Pairing of 30 active electrons in shells of a cubic grain: quasi-spin bounds

The model keeps six levels at ε = 0, 3, 6, 8, 9, 11 (in model units), with room for Ω = 1, 3, 3, 3, 1, 6 time-reversed pairs. All 30 electrons are paired (seniority 0). With p_j pairs in level j, and S₊ = Σ S_j₊ creating a pair in any state,
H = 6 p₂ + 12 p₃ + 16 p₄ + 18 p₅ + 22 p₆ − G S₊S₋, G = 0.6.
Bound the lowest energy E in this sector.

Bounds are rounded outwards (lower ones down, upper ones up), and the terms that go into them to the safe side. Gaps come from the printed numbers, unless stated otherwise.

The levels are quasi-spins 1/2, 3/2, 3/2, 3/2, 1/2, 3, with S_j₊S_j₋ = p_j(Ω_j − p_j + 1). The Fermi sea p = (1, 3, 3, 3, 1, 4) gives E ≤ 208 − 0.6·(1·1 + 3·1 + 3·1 + 3·1 + 1·1 + 4·3) = 194.2. The total quasi-spin is ≤ 17/2, so its Casimir gives S₊S₋ ≤ 15·3 = 45 and E ≥ 208 − 0.6·45 = 181. The state φ that attains 45 fills each level to 15/17, and has energy (15/17)·252 − 27 ≤ 195.36.

Schur complement. The state φ draws 15 of 17 places without replacement, so its energy variance is (15·2/16)·[4536/17 − (252/17)²] ≤ 88.288. Orthogonal to φ the quasi-spin is ≤ 15/2, so S₊S₋ ≤ 14·2 and H ≥ 208 − 0.6·28 = 191.2. With φ's energy rounded down, the lower root of (195.352 − E)(191.2 − E) = 88.288 gives E ≥ 183.65.

Two-level pieces. Write H as a sum of five pieces, each with one step of the spectrum and a share of G, so that E is at least the sum of their minima. With q pairs above level k, a piece is tridiagonal in q, for two quasi-spins that Perron–Frobenius makes maximal.
k | piece | quasi-spins | q | lowest ≥
1 | 6 q − 0.006 S₊S₋ | 1/2, 8 | 14 to 15 | 83.741
2 | 6 q − 0.066 S₊S₋ | 2, 13/2 | 11 to 13 | 63.493
3 | 4 q − 0.156 S₊S₋ | 7/2, 5 | 8 to 10 | 26.486
4 | 2 q − 0.12 S₊S₋ | 5, 7/2 | 5 to 7 | 6.083
5 | 4 q − 0.252 S₊S₋ | 11/2, 3 | 4 to 6 | 8.105
Piece 1 has diagonal (83.742, 89.82) and off-diagonal −0.006·(√30). Shifted by −83.741, its pivots are 0.00100, 5.0 > 0.
Piece 2 has diagonal (63.558, 70.02, 76.746) and off-diagonal −0.066·(√96, √78). Shifted by −63.493, its pivots are 0.0650, 0.0935, 9.6 > 0.
Piece 3 has diagonal (27.164, 31.32, 36.1) and off-diagonal −0.156·(√126, √120). Shifted by −26.486, its pivots are 0.678, 0.311, 0.24 > 0.
Summing all five, E ≥ 187.90.

Cauchy–Schwarz. Here the hole ordering S₊S₋ = S₋S₊ + 13 does better. With weights w = 0.0226, 0.0875, 0.1236, 0.1704, 0.0701, 0.5258 of sum 1, S₋S₊ ≤ Σ S_j₋S_j₊/w_j, so H ≥ Σ f_j(p_j) − 7.8 with convex f_j:
f₁ = −(0.6/0.0226)(p + 1)(1 − p), increments 26.55
f₂ = 6 p − (0.6/0.0875)(p + 1)(3 − p), increments −0.86, 12.86, 26.57
f₃ = 12 p − (0.6/0.1236)(p + 1)(3 − p), increments 7.15, 16.85, 26.56
f₄ = 16 p − (0.6/0.1704)(p + 1)(3 − p), increments 12.48, 19.52, 26.56
f₅ = 18 p − (0.6/0.0701)(p + 1)(1 − p), increments 26.56
f₆ = 22 p − (0.6/0.5258)(p + 1)(6 − p), increments 17.44, 19.72, 22.00, 24.28, 26.56, 28.85
The 15 smallest increments end at 26.56 (next: 26.57) and give p = (1, 2, 3, 3, 1, 5), so E ≥ 0 − 8.572 + 36 + 48 + 18 + 103.153 − 7.8 ≥ 188.781.

Barta. No off-diagonal element of H is positive, so E is at least the least local energy Hψ/ψ of any ψ > 0. With the amplitude Π x_j^p_j on each placement of the 15 pairs, Hψ/ψ = Σ 2ε_j p_j − G[15 + (Σ p_j/x_j)(Σ (Ω_j − p_j) x_j)]. For x = 1, 0.786, 0.574, 0.432, 0.362, 0.22, the five lowest of the 19 fillings p and the highest are
(1, 3, 3, 3, 1, 4): 208 − 0.6·(15 + 37.932·0.44) ≥ 188.985
(1, 3, 1, 3, 1, 6): 228 − 0.6·(15 + 43.5386·1.148) ≥ 189.010
(1, 3, 3, 2, 0, 6): 218 − 0.6·(15 + 41.9457·0.794) ≥ 189.017
(1, 3, 3, 1, 1, 6): 220 − 0.6·(15 + 42.3933·0.864) ≥ 189.023
(0, 2, 3, 3, 1, 6): 246 − 0.6·(15 + 44.7507·1.786) ≥ 189.045
(0, 3, 3, 3, 1, 5): 230 − 0.6·(15 + 41.4775·1.22) ≥ 190.638
So E ≥ 188.985.

The projected BCS state (S₁₊ + 0.78 S₂₊ + 0.56 S₃₊ + 0.42 S₄₊ + 0.34 S₅₊ + 0.21 S₆₊)¹⁵|0⟩/15! has a squared norm of about 4.56×10⁻¹⁰, the t¹⁵ coefficient of (1 + t) (1 + 0.6084 t)³ (1 + 0.3136 t)³ (1 + 0.1764 t)³ (1 + 0.1156 t) (1 + 0.0441 t)⁶. It has ⟨p⟩ ≈ 0.987, 2.94, 2.88, 2.79, 0.896, 4.50 and, from unrounded values, Σ 2ε_j⟨p_j⟩ ≤ 212.10658 and ⟨S₊S₋⟩ ≥ 38.20283, so E ≤ 212.10658 − 0.6·38.20283 ≤ 189.1849. Barta's least and greatest local energies Hψ/ψ for a converged ψ > 0 (19 components, 20 ms) give 189.1827 ≤ E ≤ 189.1828, with ⟨p⟩ ≈ 0.988, 2.94, 2.88, 2.79, 0.900, 4.50. That upper bound is a gain of 5.0172 on the sea, of which this projected state misses 0.042%.

The column G = 0.6 gives the gap from each lower bound above to 189.1828, as a share of that gain. The other two use their own gains, and retuned, unrounded bounds.
method | G = 0.15 | G = 0.6 | G = 2.4 | time
Casimir | 949% | 163% | 31% | <1 ms
Schur | 1789% | 110% | 2.5% | <1 ms
two-level pieces | 82% | 26% | 2.4% | 0.3 s
Cauchy–Schwarz | 0.49% | 8.0% | 12% | 0.1 s
Barta | 14% | 3.9% | 0.27% | 30 ms